Positive kernels for the spin-1 chain with XX couplings 1/r³ and a transverse field

Each site n ∈ ℤ has a spin Sₙ of length 1 (ħ = 1), and

H = Σₙ Σᵣ J(r) (SˣₙSˣₙ₊ᵣ + SʸₙSʸₙ₊ᵣ) + Σₙ [−0.5 Sᶻₙ],

with J(r) = 1/r³ for every r ≥ 1. Bound the ground-state energy per site, e, with no cut-off on the range.

Bounds are rounded outwards (lower ones down, upper ones up), and each term of a lower bound is rounded down. Gaps and percentages come from the printed numbers.

For a block of ℓ adjacent spins with total spin T, let Q(ℓ) = (Tˣ)² + (Tʸ)² ≥ 0. Summed over positions, it holds each pair at distance r < ℓ with weight 2(ℓ − r), and each [(Sˣₙ)² + (Sʸₙ)²] with weight ℓ. Since J = 1, 1/8, 1/27, 1/64, 1/125, 1/216, … is convex, the numbers a(ℓ) = [J(ℓ − 1) − 2J(ℓ) + J(ℓ + 1)]/2 are positive: a(4) ≈ 0.00689, a(5) ≈ 0.00213, a(6) ≈ 0.000828, a(7) ≈ 0.000376, …. Per site, the sum of a(ℓ)Q(ℓ) over ℓ ≥ 4 is ½G(0) [(Sˣₙ)² + (Sʸₙ)²] + Σᵣ G(r) [SˣₙSˣₙ₊ᵣ + SʸₙSʸₙ₊ᵣ], where G equals J for r ≥ 3 and continues inwards along a straight line, G(2) = 101/1728, G(1) = 23/288 and G(0) = 175/1728. G is called a positive kernel because this operator is nonnegative.

Taking that operator out of H leaves J − G = 265/288 at r = 1 and 115/1728 at r = 2, the short-range terms, and the self-energy −(175/3456) [(Sˣₙ)² + (Sʸₙ)²]. This is the sum of the translates of

K = (265/576) (Sˣ₁Sˣ₂ + Sʸ₁Sʸ₂ + Sˣ₂Sˣ₃ + Sʸ₂Sʸ₃) + (115/1728) (Sˣ₁Sˣ₃ + Sʸ₁Sʸ₃) − (1/6) (Sᶻ₁ + Sᶻ₂ + Sᶻ₃) − (175/10368) [(Sˣ₁)² + (Sʸ₁)² + (Sˣ₂)² + (Sʸ₂)² + (Sˣ₃)² + (Sʸ₃)²],

and so at least K's lowest level per site. The lowest sectors of K begin at −0.878 for total Sᶻ = −1 (6 states), −1.129 for 0 (7), −1.21102 for 1 (6) and −1.019 for 2 (3). So e ≥ −1.2111.

A matrix-product state of bond dimension 24, with blocks of over 49 spins bounded piecewise by Cauchy–Schwarz, gives e ≤ −1.079. It has ⟨Q(4)⟩ = 1.57, ⟨Q(5)⟩ = 2.57, ⟨Q(6)⟩ = 2.21, ⟨Q(7)⟩ = 3.15 and ⟨Q(12)⟩ = 4.11. Its Σ a(ℓ)⟨Q(ℓ)⟩ over 4 ≤ ℓ ≤ 49 is 0.021, which is 16% of the gap from −1.079 down to −1.2111.

Using only blocks with ℓ ≥ 6 gives G(0), …, G(4) ≈ 0.0249, 0.0215, 0.0181, 0.0147, 0.01137, so J − G ≈ 0.9785, 0.1069, 0.0223, 0.0043. Sharing each remaining term unevenly among its copies on five spins gives

K = 0.2 (Sˣ₁Sˣ₂ + Sʸ₁Sʸ₂) + 0.3 (Sˣ₂Sˣ₃ + Sʸ₂Sʸ₃) + 0.2785 (Sˣ₃Sˣ₄ + Sʸ₃Sʸ₄) + 0.2 (Sˣ₄Sˣ₅ + Sʸ₄Sʸ₅) + 0.08 (Sˣ₁Sˣ₃ + Sʸ₁Sʸ₃) − 0.0531 (Sˣ₂Sˣ₄ + Sʸ₂Sʸ₄) + 0.08 (Sˣ₃Sˣ₅ + Sʸ₃Sʸ₅) + 0.01115 (Sˣ₁Sˣ₄ + Sʸ₁Sʸ₄) + 0.01115 (Sˣ₂Sˣ₅ + Sʸ₂Sʸ₅) + 0.0043 (Sˣ₁Sˣ₅ + Sʸ₁Sʸ₅) − 0.02 Sᶻ₁ − 0.18 Sᶻ₂ − 0.12 Sᶻ₃ − 0.16 Sᶻ₄ − 0.02 Sᶻ₅ + 0.04 [(Sˣ₁)² + (Sʸ₁)²] − 0.06 [(Sˣ₂)² + (Sʸ₂)²] + 0.0276 [(Sˣ₃)² + (Sʸ₃)²] − 0.06 [(Sˣ₄)² + (Sʸ₄)²] + 0.04 [(Sˣ₅)² + (Sʸ₅)²].

The lowest sectors of K begin at −1.052 for total Sᶻ = −1, −1.096 for 0, −1.11151 for 1 and −1.097 for 2. So e ≥ −1.1116 − 0.0003 (rounding of the couplings) = −1.1119.

Below, couplings that fit in a cluster are bounded by minimizing over density matrices with equal left and right marginals. The longer ones are each set to their least value, about −1.414 J(r), or absorbed in a kernel that equals J at those distances. It is the straight line, or an optimized one that may hold any squares of weighted sums of 25 adjacent spins. A gap is the distance to −1.079 as a fraction of |e| ≈ 1.079.

spins | ΣJ beyond the cluster | bond by bond | gap | straight line | gap | optimized | gap | its time
3 | 0.077 | −1.223 | 13% | −1.164 | 7.9% | −1.155 | 7.0% | 0.07 s
4 | 0.040 | −1.191 | 10% | −1.132 | 4.9% | −1.128 | 4.5% | 0.1 s
5 | 0.024 | −1.135 | 5.2% | −1.111 | 3.0% | −1.109 | 2.8% | 0.3 s

Altogether −1.109 ≤ e ≤ −1.079. The lower bound comes from the table's optimized entry for five spins, by a separate certificate that is not printed. On five spins the optimized kernel leaves a gap of 0.030, 1.9 times smaller than the 0.056 from bounding far bonds one by one. The kernels there, and the uncertified means of SˣₙSˣₙ₊ᵣ + SʸₙSʸₙ₊ᵣ, are:

r | J | straight-line G | optimized G | mean with the optimized G | in the trial state
0 | – | 0.0249 | 0.0144 | – | –
1 | 1.0 | 0.0215 | 0.0086 | −1.100 | −1.055
2 | 0.13 | 0.0181 | 0.0060 | 0.946 | 0.862
3 | 0.037 | 0.0147 | 0.0051 | −0.946 | −0.774
4 | 0.016 | 0.0114 | 0.0056 | 1.100 | 0.717